Relaxation rate of a facilitated spin chain with a softened constraint

In equilibrium the sites of an infinite chain independently hold 0 or 1, with probabilities 1/9 and 8/9. Site i is redrawn at rate 1 if all of {i + 1, i + 2} are 1, and at rate 1/10 otherwise. Bound the generator's gap Δ.

All bounds are rounded outwards (lower ones down, upper ones up). The percentage width comes from the printed bounds, as does the percentage after “at least”, which is rounded down.

Minus the generator is H = Σhᵢ, where hᵢ = g(1 − average over site i), and the rate g depends on the context, which is written with a dot for that site. Comparison with independent sites gives Δ ≥ 1/10.

On 2 free sites (in parentheses) between fixed ones, the nonzero blocks of H are
(00,01,10,11)00 (and 1 more with this spectrum): [[16,−8,−8,0], [−1,9,0,−8], [−1,0,9,−8], [0,−1,−1,2]]/90, eigenvalues 0, 1/10 (×2), 1/5
(00,01,10,11)10: [[16,−8,−8,0], [−1,81,0,−80], [−1,0,9,−8], [0,−10,−1,11]]/90, characteristic polynomial x(10x − 1)(100x² − 120x + 19), eigenvalues 0, 1/10, (6 − √17)/10, (6 + √17)/10
(00,01,10,11)11: [[88,−80,−8,0], [−10,90,0,−80], [−1,0,81,−80], [0,−10,−10,20]]/90, characteristic polynomial x(x − 1)(10x² − 21x + 10), eigenvalues 0, (21 − √41)/20, 1, (21 + √41)/20

On 3 free sites, the slowest blocks of H are
(000,001,010,011,100,101,110,111)00 (and 1 more with this spectrum): [[24,−8,−8,0,−8,0,0,0], [−1,17,0,−8,0,−8,0,0], [−1,0,17,−8,0,0,−8,0], [0,−1,−1,82,0,0,0,−80], [−1,0,0,0,17,−8,−8,0], [0,−1,0,0,−1,10,0,−8], [0,0,−1,0,−1,0,10,−8], [0,0,0,−10,0,−1,−1,12]]/90, characteristic polynomial x(10x − 1)²(5x − 1)²(2250x³ − 3375x² + 1215x − 122), eigenvalues 0, 1/10 (×2), 0.178, 1/5 (×2), 0.297, …
(000,001,010,011,100,101,110,111)10: [[24,−8,−8,0,−8,0,0,0], [−1,89,0,−80,0,−8,0,0], [−1,0,17,−8,0,0,−8,0], [0,−10,−1,91,0,0,0,−80], [−1,0,0,0,17,−8,−8,0], [0,−1,0,0,−1,82,0,−80], [0,0,−1,0,−1,0,10,−8], [0,0,0,−10,0,−10,−1,21]]/90, characteristic polynomial x(10x − 1)(100x² − 120x + 19)(4500x⁴ − 11700x³ + 9405x² − 2710x + 249), eigenvalues 0, 1/10, 0.187, (6 − √17)/10, 0.288, …

A short certificate, checked exactly, is M = 0.3{h₁,h₂} + 0.7{h₂,h₃} + {h₁,h₃} + ΣᵢΣ_P aᵢ(P) g(P) Pᵢ ≥ 0, where h = Σg(P) P, with one projector P for each context:
context | g | a₁, a₂, a₃ | g − Σa
·00 | 1/10 | −0.1, −0.06, 0.05 | 0.21
·01 | 1/10 | −0.05, −0.1, 0.04 | 0.21
·10 | 1/10 | −0.15, 0.03, 0.01 | 0.21
·11 | 1 | 0.4, 0.3, 0.09 | 0.21
The anticommutators have total weight 1 at each distance up to 2, as in H², and farther terms commute and have products ≥ 0. So the translates of M add up to at most H² − 0.21H, and Δ ≥ 0.21.

Upper bounds. A test function Σₓe^(ikx)uₓ gives Δ ≤ f/S, its Dirichlet form over its variance, per site. Below, [w] is 1 where the string w occurs and 0 elsewhere. For u = [10] at k = π, f sums probability × rate × |change|² over one direction of each move that contributes: 0(1→0)0 8/729 × 1/90 × 1; 1(1→0)0 64/729 × 1/90 × 4; 1(1→0)10 512/6561 × 1/90 × 1; 1(1→0)11 4096/6561 × 1/9 × 1. S is the Fourier sum of the covariances at all distances, and both come from unrounded values. The best few distinct bounds from each length of string, with k the best multiple of π/2 or π/3 for each u:
u | mean | covariance at distance 0, 1, … | k | S | f | Δ ≤
[0] | 1/9 | 8/81 | 0 | 8/81 | 292/3645 | 73/90
[00] | 1/81 | 80/6561, 8/6561 | 0 | 32/2187 | 112/10935 | 7/10
[10] | 8/81 | 584/6561, −64/6561 | π | 712/6561 | 812/10935 | 609/890
[010] | 8/729 | 0.0109, −64/531441, 0.000963 | π | 0.01302 | 0.009202 | 0.707
[110] | 64/729 | 0.0801, −0.00771, −0.00771 | π/2 | 0.0955 | 0.0668 | 0.700
[1010] | 64/6561 | 0.00966, −0.0000952, 0.000868, −0.0000952 | π | 0.01178 | 0.008329 | 0.708
[01010] | 64/59049 | 0.00108, −1.17×10⁻⁶, 0.000106, −1.17×10⁻⁶, … | π | 0.001318 | 0.001041 | 0.790
[101010] | 0.000963 | 0.000962, −9.28×10⁻⁷, 0.0000942, −9.28×10⁻⁷, … | π | 0.001173 | 0.0009381 | 0.800
Optimizing u on 2, 3, 7, 9 sites (2, 4, 64, 256 parameters, 0.3 s) gives Δ ≤ 0.637, 0.562, 0.4970, 0.4947.

Lower bounds. Let εₘ be the least nonzero level of m consecutive terms with the worst fixed boundary. Terms more than 2 apart commute, so their products are ≥ 0, and ‖h‖ ≤ 1. Squaring the block and adding its translates, as Knabe did, then gives Δ ≥ (mεₘ − 2²)/(m − 2), which no length below makes positive. More flexibly, a semidefinite program makes Σᵢⱼhᵢhⱼ/(m − |i − j|) − γΣhᵢ/m + Y⊗1 − 1⊗Y ≥ 0 on the block, where Y acts on the excited states of m − 1 terms, within each class of strings that they connect. Over all translates Y cancels and only distant products are missing, so H² ≥ γH and Δ ≥ γ.
m | largest matrix | εₘ ≥ | that boundary | unknowns in Y | γ | seconds
3 | 8 | 1/10 | …00 | 24 | 0.239 | 0.02
4 | 16 | 1/10 | …00 | 112 | 0.260 | 0.03
5 | 32 | 1/10 | …00 | 480 | 0.391 | 0.1
6 | 64 | 1/10 | …00 | 1984 | 0.422 | 2
7 | 128 | 0.099999 | …00 | 8064 | 0.4889 | 70
8 | 256 | 0.099999 | …00 | – | not run | 0.1

What mattered at m = 6. Each version of that inequality is limited by a worst block state (uncertified), whose products at distance 0, 1, … add up to about the best γ, in units of its energy. With Y = 0 it has ≈0, ≈0, ≈0, ≈0, 40, 60% of its energy on successive terms (averaged over degenerate states), whereas Y forces equal shares.
version | % of its energy in the leading contexts | products by distance | γ
Y = 0 | ·10: 56, ·00: 24, ·01: 20 | 0.1000, ≈0, ≈0, ≈0, ≈0, ≈0 | 0.0999
no products beyond distance 2 | ·10: 56, ·01: 25, ·00: 15, ·11: 4 | 0.134, 0.030, 0.081 | 0.245
full | ·10: 78, ·00: 11, ·11: 10, ·01: 1 | 0.192, −0.017, 0.096, 0.004, 0.145, 0.003 | 0.422

So 0.4889 ≤ Δ ≤ 0.4947, a width of 1.2% of the upper bound. The level ε₈ ≤ 0.100001, with ≈0, ≈0, ≈0, ≈0, ≈0, ≈0, 40, 60% of its energy on successive terms (averaged over its degenerate states), lies at least 79% below Δ: the ends put it inside the bulk gap.